Ising chain, with J₁, J₂, J₃, K and h

An infinite chain has spins σ = ±1. The energy is the sum over i of w = J₁σᵢ₋₁σᵢ + J₂σᵢ₋₂σᵢ + J₃σᵢ₋₃σᵢ + Kσᵢ₋₃σᵢ₋₂σᵢ₋₁σᵢ − hσᵢ. Bound the least energy per site, E₀, over all sequences, for (J₁, J₂, J₃, K, h) = (−4, 2, 8, 6, 9) and (3, 3, −2, 3, 4).

A sequence is a walk v → v′ on 8 states, the last three symbols, and w(x) is the cost of appending x. For any function u, u(v′) − u(v) telescopes, so E₀ ≥ min [w + u(v′) − u(v)] over all steps. Any cycle's mean cost is an upper bound, and the best u reaches the minimum mean cycle.

For (−4, 2, 8, 6, 9), no step is cheaper than appending + to −++, so E₀ ≥ −4 + 2 − 8 − 6 − 9 = −25.

v | w(+) | w(−)
+++ | 3 | −3
++− | −1 | 1
+−+ | −13 | 13
+−− | 7 | −7
−++ | −25 | 25
−+− | −5 | 5
−−+ | −17 | 17
−−− | −21 | 21

Write the state as abd. A linear program finds the best polynomial u of each degree.
Karp's algorithm finds the cycle (+++−−−), which gives E₀ ≤ −12. Gaps are relative to the full range of the energy per site, from the minimum to the maximum mean cycle, 33.
Degree 1, 3 coefficients: u = (9a + 6b + 5d)/2 gives E₀ ≥ −16, a gap of 12%.
Degree 2, 6 coefficients: u = (18a + 18b + 18d + 9ab − ad + bd)/4 gives E₀ ≥ −12. Then no excess Δ = w + u(v′) − u(v) + 12 is negative:

v | u | Δ(+) | Δ(−)
+++ | 63/4 | 15 | 0
++− | 27/4 | 6 | 0
+−+ | 7/4 | 0 | 16
+−− | −25/4 | 23 | 0
−++ | 11/4 | 0 | 41
−+− | −29/4 | 16 | 18
−−+ | −9/4 | 0 | 24
−−− | −45/4 | 0 | 33

Δ vanishes along −−− → −−+ → −++ → +++ → ++− → +−− → −−−, which repeats (+++−−−), so E₀ = (J₁ − J₂ − 3J₃ − K)/3 = −12. No other cycle ties. A cheapest fault, …(+++−−−) +++−+++−−− (+++−−−)…, pays 6 on ++− → +−+. Now vary J₂ alone. As E₀ is concave, certificates at the crossings and limits (not shown) prove the whole table.

a ground state | E₀ | range
(+) | 1 + J₂ | J₂ ≤ −23/2
(+++−) | −21/2 | −23/2 ≤ J₂ ≤ −5/2
(+++−−−) | (−34 − J₂)/3 | −5/2 ≤ J₂ ≤ 77/4
(+++−−) | (−31 − 3J₂)/5 | 77/4 ≤ J₂ ≤ 61/2
(++−−) | 6 − J₂ | J₂ ≥ 61/2

For (3, 3, −2, 3, 4), no step is cheaper than appending + to −−−, so E₀ ≥ −3 − 3 + 2 − 3 − 4 = −11.

v | w(+) | w(−)
+++ | 3 | −3
++− | −9 | 9
+−+ | −9 | 9
+−− | −9 | 9
−++ | 1 | −1
−+− | 1 | −1
−−+ | 1 | −1
−−− | −11 | 11

Karp's algorithm finds the cycle (++−), which gives E₀ ≤ −19/3. Gaps are relative to the full range, 52/3.
Degree 1, 3 coefficients: u = 2d − a gives E₀ ≥ −7, a gap of 3.8%.
Degree 2, 6 coefficients: u = (11d − 5a − 3ad)/6 gives E₀ ≥ −19/3. Then no excess Δ = w + u(v′) − u(v) + 19/3 is negative:

v | u | Δ(+) | Δ(−)
+++ | 1/2 | 28/3 | 2/3
++− | −13/6 | 0 | 46/3
+−+ | 1/2 | 0 | 40/3
+−− | −13/6 | 8/3 | 16
−++ | 19/6 | 14/3 | 0
−+− | −3/2 | 28/3 | 14/3
−−+ | 19/6 | 22/3 | 2/3
−−− | −3/2 | 0 | 52/3

Δ vanishes along ++− → +−+ → −++ → ++−, which repeats (++−), so E₀ = (3J₃ − J₁ − J₂ − K − h)/3 = −19/3. No other cycle ties. A cheapest fault, …(++−) +++− (++−)…, pays 14/3 on −++ → +++ and 2/3 on +++ → ++−, or 16/3 in all. Now vary h ≥ 0 alone.

a ground state | E₀ | range
(++−) | (−15 − h)/3 | 0 ≤ h ≤ 12
(+++−) | (−6 − h)/2 | 12 ≤ h ≤ 20
(+) | 7 − h | h ≥ 20